The occupation of π₅ in 1-methylimidazole from density matrices under an energy cap

1-Methylimidazole, C₄H₆N₂, has the SMILES Cn1ccnc1, whose order numbers its heavy atoms. Its heavy atoms are held planar, with these (x, y, z) in Å and their images under x → −x: C1 (0, 0.21, 1.68), N2 (0, 0.10, 0.23), C3 (0, −1.06, −0.52), C4 (0, −0.66, −1.83), N5 (0, 0.72, −1.92), C6 (0, 1.14, −0.67), H on C1 (−0.89, 0.74, 2.03), H on C1 (0, −0.79, 2.11). The other hydrogens lie on the outer bisectors, with C–H = 1.09 Å. π means odd in x. Ĥ is the Coulomb Hamiltonian of 8 π electrons (36 more are frozen) in 7 orbitals: π₁² π₂² π₃² π₄² of Hartree–Fock (RHF) in cc-pVDZ, and the 3 virtual π combinations closest to the STO-3G space. Its rounded integrals define a finite-basis problem, not the continuum one. Energies are in mEh, with totals counted from E(RHF) = −263.864 Eh. The Fock levels are π₁ −644 (33% on C1), π₂ −545 (20% on H), π₃ −376 (40% on N5), π₄ −311 (36% on C3), π₅ 276 (39% on C6), π₆ 348 (42% on C4) and π₇ 622 (50% on H). Percentages are uncertified weights of orbitals on atoms (all H together) and, below, of vectors in excitations i → a of the RHF determinant (only the largest are listed).

ψ is the lowest of 490 ¹A′ states (in Cs), and A is the occupation of π₅, the number of electrons in that orbital. Operators are projected on these states. Enclose ⟨A⟩ in ψ by semidefinite programs over the 665 elements of the one- and two-electron density matrices, given the electron number N, the spin S and an upper bound U on the energy. Bounds are rounded outwards. Widths are taken from the printed bounds; other table entries, intermediate steps and diagnostics use unrounded values.

The one-electron matrix of A has the rounded eigenvalues 0 (×6), 1. Filling the unrounded ones from either end with 4 pairs gives A₋ = 0 ≤ A ≤ A₊ = 2. Every state has ⟨O†O⟩ ≥ 0 for O ~ aa (D), a†a† (Q) and a†a (G), and ⟨O†O + OO†⟩ ≥ 0 for aaa (T1). For O ~ a†a that keep its spin and spatial symmetry, the eigenstate ψ also obeys 21 Brillouin equations ⟨[Ĥ, O]⟩ = 0 (B) and, being the lowest, stability, ⟨[O†, [Ĥ, O]]⟩ ≥ 0 (St). So ⟨A⟩ lies between the extremes of A over all density matrices that pass these tests and have ⟨Ĥ⟩ ≤ U; no gap is needed. With U = −58.99, from full CI, verified dual solutions give these intervals, whose widths are in units of 0.0629, the distance from RHF's 0 to the uncertified true 0.0629:
conditions | largest block | seconds | energy ≥ | ⟨A⟩ | width
D and occupations ≤ 2 | 28 | 0.52 | −2075 | [A₋, A₊] | 32
DQ | 28 | 0.99 | −129 | [0.00, 0.65] | 10
DQG | 49 | 2.3 | −63.9 | [0.02, 0.14] | 1.9
DQG + B | 49 | 2.4 | −63.9 | [0.02, 0.14] | 1.9
DQG + T1 | 112 | 7.6 | −59.84 | [0.045, 0.088] | 0.68
DQG + T1 + B | 112 | 7.6 | −59.84 | [0.045, 0.088] | 0.68

B removes under 3% of the DQG width. It cannot raise the energy bound, since the relaxed set is closed under orbital rotations. T1 takes the distance from that bound to U from 4.91 to 0.85, for which a square-root law predicts a width of 0.12×√(0.85/4.91) ≈ 0.050; it is 0.043. Keeping occupations between 0 and 2, DQG + B gives [0.02, 0.16] without D, [0.01, 0.25] without Q and [0.00, 0.65] without G.

On states of this N and S, with the squares O†O sorted by O's spin, the DQG certificates read, with rounded multipliers, A − 0.02 ⪰ 0.00343(U − Ĥ) + squares, whose mean in ψ includes 37% from singlet G, 24% from triplet G and 16% from singlet Q; and 0.14 − A ⪰ 0.00786(U − Ĥ) + squares, whose mean in ψ includes 41% from singlet G, 21% from singlet Q and 19% from triplet G. DQG's extreme one-electron density matrices (uncertified) differ most in:
element | of A | at the minimum | in ψ | at the maximum
π₅ | 1 | 0.028 | 0.063 | 0.138
π₄ | 0 | 1.963 | 1.941 | 1.891
π₃ | 0 | 1.974 | 1.965 | 1.938
π₆ | 0 | 0.050 | 0.054 | 0.070
The minimum has |⟨[Ĥ, O]⟩| = 7.6 for the rotation of π₂ into π₅, and a violated doublet T1 condition, led by a(π₃) a(π₃) a(π₅). The maximum has |⟨[Ĥ, O]⟩| = 6.4 for the rotation of π₂ into π₅, and a violated doublet T1 condition, led by a(π₄) a(π₄) a(π₆).

Looser caps give these intervals, beside the extremes over genuine states under the same cap:
cap U | all ¹A′ states (uncertified) | DQG | DQG + B | DQG + B + St
none | – | [A₋, A₊] | [A₋, A₊] | [A₋, 1.78]
0 (RHF) | [0.00, 0.38] | [A₋, 0.42] | [A₋, 0.42] | [A₋, 0.42]
−56.9 (CISD) | [0.035, 0.100] | [0.02, 0.16] | [0.02, 0.16] | [0.02, 0.16]
−58.99 (full CI) | [0.0610, 0.0648] | [0.02, 0.14] | [0.02, 0.14] | [0.02, 0.14]

With no cap, B and St leave 89% of DQG's interval, and B alone 100%.